Testing a local energy checked on a grid for a cosh-type well on the line

(a) A particle on the line has H = −d²/dx² + V with V = cosh²x + 10 sech⁴x (ħ²/2m = 1). E₀ is its lowest energy. The ground state has no node, so work among even states. Put y = sech²x ∈ (0, 1], so that y′ = −2y tanh x, tanh²x = 1 − y and V = 1/y + 10y². Let C be the least value of Hξ/ξ at y = 1/2, 3/4 and 1, where ξ > 0 has −ξ′/ξ = (6 − 9y) tanh x. Prove or refute the claim E₀ ≥ C.
(b) As in (a), with V = 2 cosh²x + 10 sech⁴x (which becomes 2/y + 10y²) and −ξ′/ξ = (5 − 7y) tanh x.
(c) As in (a), with V = 4 cosh²x + 10 sech⁴x (which becomes 4/y + 10y²) and −ξ′/ξ = (17/4 − 11y/2) tanh x.

Bounds are rounded outwards (lower ones down, upper ones up), and in the proof C is rounded towards E₀. Gaps and percentages come from the rounded numbers as printed.

(a) The local energy is 1/y + 10y² + (24y − 27y²) − (36 − 144y + 189y² − 81y³) = 1/y − 36 + 168y − 206y² + 81y³, with the values
  y = 1/2: 2 − 36 + 84 − 103/2 + 81/8 = 69/8
  y = 3/4: 4/3 − 36 + 126 − 927/8 + 2187/64 = 1849/192
  y = 1: 1 − 36 + 168 − 206 + 81 = 8
so C = 8. But at y = 1/3 it is 3 − 36 + 56 − 206/9 + 3 = 28/9, which is lower, so Barta's inequality with ξ does not give C.

Take ψ = (1 − 3y/4)φ with φ = sech²x, so that ψ′/φ = (3y − 2) tanh x. Averaging over the normalized φ², ⟨yⁿ⁺¹⟩/⟨yⁿ⟩ = 2(n + 2)/(2n + 5), so ⟨1/y⟩ = 3/2, ⟨y⟩ = 4/5, ⟨y²⟩ = 24/35, ⟨y³⟩ = 64/105 and ⟨y⁴⟩ = 128/231. Then
  norm = ⟨1 − 3y/2 + 9y²/16⟩ = 1 − 6/5 + 27/70 = 13/70
  kinetic = ⟨4 − 16y + 21y² − 9y³⟩ = 4 − 64/5 + 72/5 − 192/35 = 4/35
  potential = ⟨1/y − 3/2 + 9y/16 + 10y² − 15y³ + 45y⁴/8⟩ = 3/2 − 3/2 + 9/20 + 48/7 − 64/7 + 240/77 = 1973/1540
and E₀ ≤ (4/35 + 1973/1540)/(13/70) = 2149/286 < 7.52. That is less than C, so the claim is false.

A valid lower bound. For real W(x), integrating ‖ψ′ + Wψ‖² by parts gives H = A†A + U, with A = d/dx + W and U = V + W′ − W². As A†A ≥ 0, E₀ ≥ inf U, and a number lies under U if the difference can be written with no negative term. With W = (a + by) tanh x, U = 1/y − a² + (a² − 2ab + a − 2b)y + (2ab − b² + 3b + 10)y² + b²y³, and inf U is largest near a = 2.18 and b = −5.64. For W = (2 − 16y/3) tanh x,
  W′ = 38y/3 − 16y² and W² = 4 − 76y/3 + 448y²/9 − 256y³/9
  U = 1/y − 4 + 38y − 502y²/9 + 256y³/9
  y(U − 32/5) = 1 − 52y/5 + 38y² − 502y³/9 + 256y⁴/9 = (y − 1/4)²[(256/9)(y − 187/256)² + 109/768] + (1/8)(y − 7/12)² + y/360 ≥ 0
so E₀ ≥ 32/5 = 6.4.

So 6.40 ≤ E₀ ≤ 7.52, a gap of 39% of the zero-point energy (2.88). Numerically (uncertified) E₀ ≈ 6.949. On the same scale the lower bound misses it by 19%, and the upper by 20%. C = 8 lies above the numerical E₀ by 36% of that scale.

(b) The local energy is 2/y + 10y² + (19y − 21y²) − (25 − 95y + 119y² − 49y³) = 2/y − 25 + 114y − 130y² + 49y³, with the values
  y = 1/2: 4 − 25 + 57 − 65/2 + 49/8 = 77/8
  y = 3/4: 8/3 − 25 + 171/2 − 585/8 + 1323/64 = 2057/192
  y = 1: 2 − 25 + 114 − 130 + 49 = 10
so C = 77/8 > 9.62. But at y = 1/3 it is 6 − 25 + 38 − 130/9 + 49/27 = 172/27, which is lower, so Barta's inequality with ξ does not give C.

Take ψ = (1 − 3y/2 + 5y²/8)φ with φ = sech³x, so that ψ′/φ = (−3 + 15y/2 − 35y²/8) tanh x. Averaging over the normalized φ², ⟨yⁿ⁺¹⟩/⟨yⁿ⟩ = 2(n + 3)/(2n + 7), so ⟨1/y⟩ = 5/4, ⟨y⟩ = 6/7, ⟨y²⟩ = 16/21, ⟨y³⟩ = 160/231, ⟨y⁴⟩ = 640/1001, ⟨y⁵⟩ = 256/429 and ⟨y⁶⟩ = 4096/7293. Then
  norm = ⟨1 − 3y + 7y²/2 − 15y³/8 + 25y⁴/64⟩ = 1 − 18/7 + 8/3 − 100/77 + 250/1001 = 139/3003
  kinetic = ⟨9 − 54y + 255y²/2 − 1185y³/8 + 5425y⁴/64 − 1225y⁵/64⟩ = 9 − 324/7 + 680/7 − 7900/77 + 7750/143 − 4900/429 = 101/3003
  potential = ⟨2/y − 6 + 7y + 25y²/4 − 935y³/32 + 35y⁴ − 75y⁵/4 + 125y⁶/32⟩ = 5/2 − 6 + 6 + 100/21 − 425/21 + 3200/143 − 1600/143 + 16000/7293 = 13835/34034
and E₀ ≤ (101/3003 + 13835/34034)/(139/3003) = 44939/4726 < 9.51. That is less than C, so the claim is false.

A valid lower bound. With W = (a + by) tanh x, U = 2/y − a² + (a² − 2ab + a − 2b)y + (2ab − b² + 3b + 10)y² + b²y³, and inf U is largest near a = 2.92 and b = −5.45. For W = (3 − 28y/5) tanh x,
  W′ = 71y/5 − 84y²/5 and W² = 9 − 213y/5 + 1624y²/25 − 784y³/25
  U = 2/y − 9 + 284y/5 − 1794y²/25 + 784y³/25
  y(U − 226/25) = 2 − 451y/25 + 284y²/5 − 1794y³/25 + 784y⁴/25 = (784/25)(y² − 897y/784 + 1/4)² + (1/16)(y − 4/5)² + 59y²/9800 ≥ 0
so E₀ ≥ 226/25 = 9.04.

So 9.04 ≤ E₀ ≤ 9.51, a gap of 16% of the zero-point energy (2.94). Numerically (uncertified) E₀ ≈ 9.401. On the same scale the lower bound misses it by 12%, and the upper by 3.7%. C = 9.625 lies above the numerical E₀ by 7.6% of that scale.

(c) The local energy is 4/y + 10y² + (61y/4 − 33y²/2) − (289/16 − 1037y/16 + 77y² − 121y³/4) = 4/y − 289/16 + 1281y/16 − 167y²/2 + 121y³/4, with the values
  y = 1/2: 8 − 289/16 + 1281/32 − 167/8 + 121/32 = 103/8
  y = 3/4: 16/3 − 289/16 + 3843/64 − 1503/32 + 3267/256 = 10069/768
  y = 1: 4 − 289/16 + 1281/16 − 167/2 + 121/4 = 51/4
so C = 51/4 = 12.75. But at y = 1/3 it is 12 − 289/16 + 427/16 − 167/18 + 121/108 = 2693/216, which is lower, so Barta's inequality with ξ does not give C.

With W = (a + by) tanh x, U = 4/y − a² + (a² − 2ab + a − 2b)y + (2ab − b² + 3b + 10)y² + b²y³, and inf U is largest near a = 3.78 and b = −4.97. For W = (19/5 − 5y) tanh x,
  W′ = 69y/5 − 15y² and W² = 361/25 − 1311y/25 + 63y² − 25y³
  U = 4/y − 361/25 + 1656y/25 − 68y² + 25y³
  y(U − 319/25) = 4 − 136y/5 + 1656y²/25 − 68y³ + 25y⁴ = 25(y² − 34y/25 + 2/5)² ≥ 0
so E₀ ≥ 319/25 = 12.76. That exceeds C, so the claim is true here.

Upper bound. The mean energy of any trial state is at least E₀. The state ψ = (sech x)^a has ⟨yⁿ⁺¹⟩/⟨yⁿ⟩ = 2(a + n)/(2a + 2n + 1), and kinetic energy a²/(2a + 1). So ⟨H⟩ = a²/(2a + 1) + 2(2a − 1)/(a − 1) + 40a(a + 1)/((2a + 1)(2a + 3)), which has a minimum near a = 2.21, and a = 2 gives E₀ ≤ 4/5 + 6 + 48/7 = 478/35 < 13.658.

A more flexible state does better. Take ψ = (1 − 3y/4)φ with φ = sech³x, so that ψ′/φ = (15y/4 − 3) tanh x. Averaging over the normalized φ², ⟨yⁿ⁺¹⟩/⟨yⁿ⟩ = 2(n + 3)/(2n + 7), so ⟨1/y⟩ = 5/4, ⟨y⟩ = 6/7, ⟨y²⟩ = 16/21, ⟨y³⟩ = 160/231 and ⟨y⁴⟩ = 640/1001. Then
  norm = ⟨1 − 3y/2 + 9y²/16⟩ = 1 − 9/7 + 3/7 = 1/7
  kinetic = ⟨9 − 63y/2 + 585y²/16 − 225y³/16⟩ = 9 − 27 + 195/7 − 750/77 = 9/77
  potential = ⟨4/y − 6 + 9y/4 + 10y² − 15y³ + 45y⁴/8⟩ = 5 − 6 + 27/14 + 160/21 − 800/77 + 3600/1001 = 10537/6006
and E₀ ≤ (9/77 + 10537/6006)/(1/7) = 11239/858 < 13.100.

So 12.760 ≤ E₀ ≤ 13.100, a gap of 13% of the zero-point energy (2.70). Numerically (uncertified) E₀ ≈ 12.9574. On the same scale the lower bound misses it by 7.3%, and the upper bounds 13.658 and 13.100 by 26% and 5.3%. C = 12.75 lies below the numerical E₀ by 7.7% of that scale.